One electron on the bare nuclei of C₃H₇P (SMILES PC1CC1)

The 11 nuclei of C₃H₇P are fixed by this idealized Z-matrix, in bohr and degrees:
P1
C2 P1 3.45
C3 C2 2.85 P1 118
C4 C3 2.85 C2 60 P1 110
H5 P1 2.65 C2 98 C3 70
H6 P1 2.65 C2 99 C3 −25
H7 C2 2.05 P1 115 H5 −75
H8 C3 2.05 C2 120 C4 −105
H9 C3 2.05 C2 118 C4 110
H10 C4 2.05 C2 118 C3 −110
H11 C4 2.05 C2 120 C3 105
One nonrelativistic electron in ℝ³ has H = −½Δ − Σ Zᵢ/rᵢ in atomic units. We enclose the deepest levels of this ion, C₃H₇P³⁹⁺.

Bounds are rounded outwards (lower ones down, upper ones up). Percentages come from the printed numbers.

Near a nucleus Z, the other 10 attract by Φ + U₁ + U₂ + …, where the multipole Uₗ has the angular mean square (Mₗrˡ)²/(2l+1), so M₁ is the field. Its 1s level should be near e = −Z²/2 − Φ. Distances are shown rounded, but all sums use them unrounded.
P1: Φ = 6/3.45 + 6/5.41 + 6/5.46 + 2×1/2.65 + 1/4.70 + 1/5.64 + 1/7.11 + 1/7.17 + 1/5.72 ≈ 5.548, so e ≈ −118.048. The fields, 0.50 from C2, 0.21 from C3, 0.20 from C4, 0.14 from H5 and 6 more, combine to M₁ = 0.997; M₂ = 0.165 and M₃ = 0.064.

Cutting space into disjoint balls and their exterior, with Neumann conditions, lowers every level. For a nucleus alone in a ball of radius d, the slopes of hydrogen's regular s and p solutions at Zd give floors, in units of Z²: P (d = 1) has its first two levels above −0.501×225 and −0.126×225; C (d = 0.7) has no level under −0.522×36; H (d = 0.6) has no level under −2.557. In P1's ball the others attract by at most Σ Z/(distance − 1) ≈ 6/2.45 + 6/4.41 + 6/4.46 + 2×1/1.65 + 1/3.70 + 1/4.64 + 1/6.11 + 1/6.17 + 1/4.72, which rounds up to 7.4. The exterior's potential is harmonic, so it is lowest on some ball's surface. For each ball, here are that attraction, the floors under its first two levels, and the floor under the potential on its surface.
ball | others | first | second | surface
P1 | 7.4 | −120.2 | −35.8 | −22.4
C2 | 13.5 | −32.3 | – | −22.1
C3 | 11.6 | −30.4 | – | −20.2
C4 | 11.5 | −30.3 | – | −20.1
H6 (the worst H) | 12.5 | −15.1 | – | −14.2
So at most one level lies under ρ = −35.8, set by P1's second level, and the ground energy is at least −120.2, against −800 for the united atom. The balls tried give no ρ a full hartree above the 1s levels of C, so those aren't enclosed.

With that count, Temple's lower bound lies about σ²/(−35.8 − e) under the energy of a trial function with variance σ². A plain 1s has σ² ≈ M₁²/Z² + 9M₂²/2Z⁴ + 45M₃²/Z⁶. The factor 1 + Σ Uₗ(1/(lZ²) + r/((l+1)Z)), over l ≤ L, cancels those multipoles and gains about 9M₁²/4Z⁴ + 15M₂²/2Z⁶ + 525M₃²/8Z⁸.
P1: σ² ≈ 0.997²/225 + 0.165²/11250 + 0.064²/253125 ≈ 0.0044, and with every remainder bounded it is at most 0.0045, costing 0.0045/82.2 = 5.5×10⁻⁵. Polarizing gains 4.4×10⁻⁵ + 1.8×10⁻⁸ + 1.0×10⁻¹⁰, and leaves σ² ≤ 2.7×10⁻⁶, 3.2×10⁻⁸, 1.5×10⁻⁸ for L = 1, 2, 3.

Temple's and Ritz's bounds take 0.1 s of interval arithmetic. The table has the level's enclosure without polarization, its widths before rounding as L grows, and the best enclosure.
level | near | L=0 | widths at L=1, 2, 3 | best | width/Φ
1 | P1 | [−118.047589, −118.047534] | 3×10⁻⁸, 4×10⁻¹⁰, 2×10⁻¹⁰ | [−118.047578654, −118.047578653] | 2×10⁻⁸%

To more digits P1's e is in [−118.0475345, −118.0475344], so level 1 lies between 4.41×10⁻⁵ and 4.43×10⁻⁵ below it. The balls' −120.2 was 1.8% too low.